Closed-form bounds for a C₂₀H₁₄ hydrocarbon with four hexagons in the Hubbard model

The molecule is C₂₀H₁₄, with the SMILES C=C1C=CC2=C3C(=CC=C2)C(C2=CC=CC=C2)=CC=C13. Its 20 carbons, numbered in that order, have one π orbital each, and the 23 bonds are 1–2–…–10, 11–12–…–17, 18–19–20, 2–20, 5–10, 6–20, 7–11, 11–18 and 12–17. The Hamiltonian is H = −t Σ hᵢⱼ + U Σ nᵢ↑nᵢ↓, where hᵢⱼ = Σσ (c†ᵢσ cⱼσ + h.c.) hops along a bond. Here t = 1 and U = 3, so energies are in units of t.

We bracket E₀, the lowest energy of this finite lattice model with 20 π electrons, from the bond graph and its spectrum. Working figures are rounded, while bounds come from interval arithmetic.

Bounds are rounded outwards (lower ones down, upper ones up), and working figures to the nearest. Gaps and percentages come from the printed bounds.

The graph is bipartite, with the 10 atoms 1, 3, 5, 7, 9, 12, 14, 16, 18 and 20 on one sublattice and 10 on the other, so by Lieb's theorem the ground state has spin 0. Its adjacency matrix A has no zero eigenvalues, and the eigenvalues are ±x, where y = x² solves y¹⁰ − 23y⁹ + 220y⁸ − … + 36 = 0. So x = 2.5211, 2.1574, 1.8334, 1.7321, 1.2423, 1.1661, 1 (twice), 0.7967 and 0.3010. Dropping the repulsion gives E₀ ≥ −2Σx ≥ −27.501.

At half filling the repulsion equals 1.5Σ(nᵢ − 1)². Give each atom all of its repulsion and half of each hop. Its d neighbours act as one orbital with hopping √d/2, so that star's lowest energy is 0.75 − √(0.5625 + d). With one of degree 1, 12 of degree 2 and seven of degree 3, E₀ ≥ −0.5000 − 12×0.8508 − 7×1.1375 = −18.6721.

Langer and Mattis's bound splits H − 15 by spin, into two copies of Tσ + 0.75Σsᵢ(nᵢσ − ½), where Tσ is one spin's hopping and sᵢ = 2nᵢ,−σ − 1 = ±1 is conserved. With s the diagonal matrix of those signs, each is at least −½tr√(A² + 0.5625 − 0.75(As + sA)). Changing sign on one sublattice reverses only the last term, so by concavity it can be dropped:
E₀ ≥ 15 − tr√(A² + 0.5625) ≈ 15 − 2(2.6303 + 2.2840 + 1.9809 + 1.8875 + 1.4511 + 1.3865 + 2×1.2500 + 1.0942 + 0.8081) = −17.0452, and the certified bound is E₀ ≥ −17.046.

For upper bounds, let the two spins fill the negative levels of −A with opposite staggered potentials ±Δ. At Δ = 0.9, with ω = √(x² + Δ²), each eigenvalue ±x contributes −x²/ω to the hopping energy and Δ/ω to the total staggered moment.

x | eigenvalues | ω | x²/ω | Δ/ω
2.5211 | 2 | 2.6769 | 2.3744 | 0.3362
2.1574 | 2 | 2.3376 | 1.9911 | 0.3850
1.8334 | 2 | 2.0424 | 1.6458 | 0.4407
1.7321 | 2 | 1.9520 | 1.5370 | 0.4611
1.2423 | 2 | 1.5340 | 1.0061 | 0.5867
1.1661 | 2 | 1.4730 | 0.9231 | 0.6110
1.0000 | 4 | 1.3454 | 0.7433 | 0.6689
0.7967 | 2 | 1.2020 | 0.5281 | 0.7488
0.3010 | 2 | 0.9490 | 0.0955 | 0.9484

The hopping energy is −23.1754, and the moment per atom is m = 0.58557. Each atom's double occupancy is (1 − mᵢ²)/4, and uneven moments only lower the total, so this spin-density wave's repulsion is at most 15(1 − m²) ≈ 9.8566, and E₀ ≤ −13.318. A self-consistent unrestricted determinant reaches −13.389, with |n↑ − n↓| = 0.81 (1), 0.60 (3, 4, 10), 0.59 (8, 19), 0.58 (13, 17, 18), 0.57 (15), 0.56 (9, 14, 16), 0.51 (11), 0.49 (2), 0.48 (12, 20), 0.47 (5, 7) and 0.46 (6) on the atoms in brackets.

The free determinant Φ can also be mixed with Σ(nᵢ↑ − ½)(nᵢ↓ − ½)Φ. Φ's bond orders pᵢⱼ = (sign A)ᵢⱼ are 0.775 (1–2), 0.460 (2–3), 0.406 (2–20), 0.803 (3–4), 0.471 (4–5), 0.518 (5–6), 0.624 (5–10), 0.531 (6–7), 0.536 (6–20), 0.566 (7–8), 0.508 (7–11), 0.696 (8–9), 0.639 (9–10), 0.394 (11–12), 0.647 (11–18), 0.610 (12–13), 0.679 (13–14), 0.658 (14–15), 0.649 (18–19) and 0.632 (19–20) up to symmetry. Before rounding, they have Σp⁴ = 3.565 over all pairs and Σp³ = 5.358 over bonds. By Wick's theorem the new state has norm² v = (20 + 2×3.565)/16 = 1.696, and lies (27.500 + 2×5.358)/(4v) = 5.633 above Φ. This two-state mixture has about −12.500 + 2.8165 − √(2.8165² + 9v), and gives E₀ ≤ −14.499.

A product of singlets puts the six-electron ground state on the hexagons {5, 6, 7, 8, 9, 10} and {12, 13, 14, 15, 16, 17} (at most −4.4333 each) and the two-electron one on 1–2, 3–4, 11–18 and 19–20 (1.5 − √6.25 = −1.0000 each). The other seven bonds average to zero, so E₀ ≤ −12.866.

With the two-state mixture, −17.046 ≤ E₀ ≤ −14.499, a gap of 18% of that state's binding energy from separate atoms. Redoing the closed-form constructions at other U, with Δ retuned (to 0, the free determinant, for U ≤ 1), gives:

U | E₀ ≥ | ≤ spin-density wave | ≤ two-state mixture | ≤ product of singlets | gap to the best of these
0.5 | −25.158 | −25.000 | −25.074 | −21.612 | 0.34%
1 | −23.107 | −22.500 | −22.786 | −19.448 | 1.4%
2 | −19.713 | −17.501 | −18.519 | −15.763 | 6.4%
4 | −14.922 | −10.555 | −10.604 | −10.651 | 40%
8 | −9.672 | −5.615 | 4.526 | −5.984 | 62%
16 | −5.447 | −2.857 | 34.293 | −3.105 | 75%